Building Bazley's bound for ¹Σ⁺, ³Σ⁺ and ³Π in BLi⁶⁺ at R = 0.4 bohr

Two electrons move in the continuum around fixed nuclei: B and Li are a distance R apart, where R = 0.4. In atomic units Ĥ = h₁ + h₂ + 1/r₁₂, with h = −∇²/2 − 5/r_B − 3/r_Li. Energies omit the nuclear repulsion, 15/0.4 = 37.5. The point group is C∞v, of whose rotations about the z axis only multiples of 45° are used to sort the states. In each of the sectors ¹Σ⁺ (totally symmetric), ³Σ⁺ and ³Π (transforming like x), the levels are E₀ ≤ E₁ ≤ …, with each multiplet counted once. Which configurations carry the lower bound on E₀?

Bounds are rounded outwards (lower ones down, upper ones up). Gaps and percentages come from the printed numbers.

The states of h below −1.62 are counted by the eigenvalues above 1 of its Birman–Schwinger kernel. Expanding that in 1300 Sturmians, with a bound on the rest, shows that eigenvalue number 31 is at most 0.92, so there are only 30: 10×σ + 6×π + 3×δ + φ. Gaussian orbitals |i⟩ approximate those, and 3×π + 3×σ + δ more, marked °, allow for correlation. Bounds on their residuals prove h ≥ Σ eᵢ|i⟩⟨i| − 1.62(1 − P), where P projects on all 41. These are the main ones used below, with their radius about the centre of charge, their mean inverse distance from each kind of centre (which shows where they sit) and their e:

orbital | √⟨r²⟩ | ⟨1/r_B⟩ | ⟨1/r_Li⟩ | e
1σ | 0.330 | 4.94 | 3.04 | −20.438
2σ | 0.577 | 2.47 | 3.04 | −9.822
1π | 0.766 | 1.70 | 1.60 | −7.207
3σ | 1.02 | 1.51 | 1.22 | −6.271
4σ | 1.5 | 0.98 | 1.09 | −3.970
2π | 1.4 | 0.91 | 0.91 | −3.602
3π | 1.8 | 0.80 | 0.77 | −3.320
6σ | 2.1 | 0.73 | 0.64 | −3.011
7σ | 2.8 | 0.53 | 0.58 | −2.160
6π | 3.2 | 0.46 | 0.45 | −1.901
10σ | 3.6 | 0.43 | 0.39 | −1.763
7π° | 2.0 | 1.09 | 0.99 | −0.618
11σ° | 1.2 | 2.67 | 4.26 | 0.018
12σ° | 1.0 | 2.69 | 2.61 | 0.459
13σ° | 1.2 | 4.78 | 1.90 | 0.974
9π° | 0.59 | 3.68 | 2.36 | 9.069

Without repulsion a configuration has its bare energy, the sum of its e. A state with an electron outside P is only known to lie above −20.438 − 1.62 = −22.058, a ceiling on every bound from these orbitals. Bazley's projection restores part of the repulsion: by Cauchy–Schwarz, 1/r₁₂ is at least the operator that is (Q r₁₂ Q)⁻¹ on a set Q of configurations and 0 elsewhere, so that replacement lowers every level. A bound is set either by an eigenvalue of the matrix inside Q or by something left outside. Q starts from the lowest configuration. Each later step adds the lowest one outside if that holds the bound down, and otherwise the one that gains most at that step. The first few give a certificate: with their bare energies D on a diagonal and a rounded matrix M ≥ Q r₁₂ Q, completing squares in D + M⁻¹ − x leaves as many negative ones as there are eigenvalues below x. That is done with the exact M⁻¹ and shown rounded, without terms under 0.0005, and rounding M and x can leave it a little below the table's row for the same configurations. The conclusions use each table's last row, and not these short certificates.

¹Σ⁺ has 13·14/2 (σ⊗σ) + 9·10/2 (π⊗π) + 4·5/2 (δ⊗δ) + 1·2/2 (φ⊗φ) = 147 configurations. From above, 256 correlated Gaussians give −37.7736, which leaves 3.1024 to recover from bare (1σ)².

added to Q | its bare energy | bound set by | E₀ ≥ | recovered
(1σ)² | −20.438 − 20.438 = −40.876 | Q's matrix | −38.467 | 77.6%
1σ 3σ | −20.438 − 6.271 = −26.709 | Q's matrix | −38.399 | 79.8%
1σ 13σ° | −20.438 + 0.974 = −19.464 | Q's matrix | −38.339 | 81.8%
1σ 6σ | −20.438 − 3.011 = −23.449 | Q's matrix | −38.302 | 83.0%
1σ 10σ | −20.438 − 1.763 = −22.201 | Q's matrix | −38.258 | 84.4%
(2σ)² | −9.822 − 9.822 = −19.644 | Q's matrix | −38.231 | 85.3%
1σ 2σ | −20.438 − 9.822 = −30.260 | Q's matrix | −38.212 | 85.9%
all 147 |  | Q's matrix | −37.991 | 93.0%

For the first three, with x = −38.348:

rows of M | rows of M⁻¹, to four decimals | diagonal of D + M⁻¹ − x
0.416  −0.110  −0.075 | 2.5417  0.3285  0.2826 | 0.0137
−0.110  0.980  −0.150 | 0.3285  1.0912  0.2218 | 12.7302
−0.075  −0.150  0.849 | 0.2826  0.2218  1.2420 | 20.1260

The quadratic form is about 20.126(v₃ + 0.014v₁ + 0.011v₂)² + 12.728(v₂ + 0.026v₁)² + 0.0014v₁². Outside Q nothing is below 1σ 2σ at −30.260, so E₀ ≥ −38.348, against the table's −38.339.

³Σ⁺ has 13·12/2 (σ⊗σ) + 9·8/2 (π⊗π) + 4·3/2 (δ⊗δ) = 120 configurations. From above, 256 correlated Gaussians give −28.5797, which leaves 1.6803 to recover from bare 1σ 2σ.

added to Q | its bare energy | bound set by | E₀ ≥ | recovered
1σ 2σ | −20.438 − 9.822 = −30.260 | Q's matrix | −28.800 | 86.9%
1σ 4σ | −20.438 − 3.970 = −24.408 | Q's matrix | −28.773 | 88.5%
1σ 11σ° | −20.438 + 0.018 = −20.420 | Q's matrix | −28.750 | 89.9%
1σ 7σ | −20.438 − 2.160 = −22.598 | Q's matrix | −28.730 | 91.1%
2σ 3σ | −9.822 − 6.271 = −16.093 | Q's matrix | −28.711 | 92.2%
2σ 12σ° | −9.822 + 0.459 = −9.363 | Q's matrix | −28.696 | 93.1%
2σ 13σ° | −9.822 + 0.974 = −8.848 | Q's matrix | −28.690 | 93.4%
all 120 |  | Q's matrix | −28.613 | 98.0%

For the first three, with x = −28.754:

rows of M | rows of M⁻¹, to four decimals | diagonal of D + M⁻¹ − x
0.686  −0.145  −0.082 | 1.5162  0.1764  0.1771 | 0.0102
−0.145  1.461  −0.214 | 0.1764  0.7293  0.1864 | 5.0753
−0.082  −0.214  0.915 | 0.1771  0.1864  1.1524 | 9.4864

The quadratic form is about 9.486(v₃ + 0.019v₁ + 0.020v₂)² + 5.072(v₂ + 0.034v₁)² + 0.0010v₁². Outside Q nothing is below 1σ 3σ at −26.709, so E₀ ≥ −28.754, against the table's −28.750.

³Π has 13·9 (σ⊗π) + 9·4 (π⊗δ) + 4·1 (δ⊗φ) = 157 configurations. From above, 256 correlated Gaussians give −26.2069, which leaves 1.4381 to recover from bare 1σ 1π.

added to Q | its bare energy | bound set by | E₀ ≥ | recovered
1σ 1π | −20.438 − 7.207 = −27.645 | Q's matrix | −26.396 | 86.9%
1σ 3π | −20.438 − 3.320 = −23.758 | Q's matrix | −26.362 | 89.2%
1σ 7π° | −20.438 − 0.618 = −21.056 | Q's matrix | −26.347 | 90.3%
1σ 6π | −20.438 − 1.901 = −22.339 | Q's matrix | −26.326 | 91.7%
1π 3σ | −7.207 − 6.271 = −13.478 | Q's matrix | −26.312 | 92.7%
1σ 9π° | −20.438 + 9.069 = −11.369 | Q's matrix | −26.299 | 93.6%
1π 13σ° | −7.207 + 0.974 = −6.233 | Q's matrix | −26.295 | 93.9%
all 157 |  | Q's matrix | −26.227 | 98.6%

For the first three, with x = −26.349:

rows of M | rows of M⁻¹, to four decimals | diagonal of D + M⁻¹ − x
0.801  −0.212  −0.098 | 1.3093  0.1798  0.1086 | 0.0133
−0.212  1.712  −0.278 | 0.1798  0.6253  0.1166 | 3.2163
−0.098  −0.278  1.642 | 0.1086  0.1166  0.6352 | 5.9282

The quadratic form is about 5.928(v₃ + 0.018v₁ + 0.020v₂)² + 3.214(v₂ + 0.055v₁)² + 0.0015v₁². Outside Q nothing is below 1σ 2π at −24.040, so E₀ ≥ −26.349, against the table's −26.347.

Taking out of the full Q every configuration with an orbital of one symmetry lowers the bounds by:

orbitals | ¹Σ⁺ | ³Σ⁺ | ³Π
σ | 2.885 (to bare (1σ)²) | 1.647 (to bare 1σ 2σ) | 1.418 (to bare 1σ 1π)
π | 0.105 | 0.019 | 1.418 (to bare 1σ 1π)
δ | 0.003 | under 0.001 | 0.018
φ | under 0.001 | unused | under 0.001

The full bounds took 25 s. In the vector that attains each (uncertified), the slack comes from the projected repulsion and from replacing h by e. Those two parts reach from the unrounded bound up to that vector's own true energy, and so need not add up to the gap to the Gaussians' upper bound. That gap is also given relative to the ionization energy (the ion's ground energy, from a separate trial function, less this level's upper bound: −20.435 + 37.773 = 17.338 for ¹Σ⁺, −20.435 + 28.579 = 8.144 for ³Σ⁺, −20.435 + 26.206 = 5.771 for ³Π).

sector | leading weights | true − projected repulsion | ⟨h₁ + h₂⟩ − bare | gap
¹Σ⁺ | (1σ)² 0.995, 1σ 3σ 0.0015, 1σ 2σ 0.00086 | 3.0286 − 2.8125 = 0.2161 | 0.0152 | 0.2174 (1.3%)
³Σ⁺ | 1σ 2σ 0.995, 1σ 4σ 0.0021, 1σ 11σ° 0.00066 | 1.6398 − 1.6136 = 0.0262 | 0.0125 | 0.0333 (0.41%)
³Π | 1σ 1π 0.990, 1σ 3π 0.0065, 1σ 7π° 0.0010 | 1.3878 − 1.3720 = 0.0158 | 0.0065 | 0.0201 (0.35%)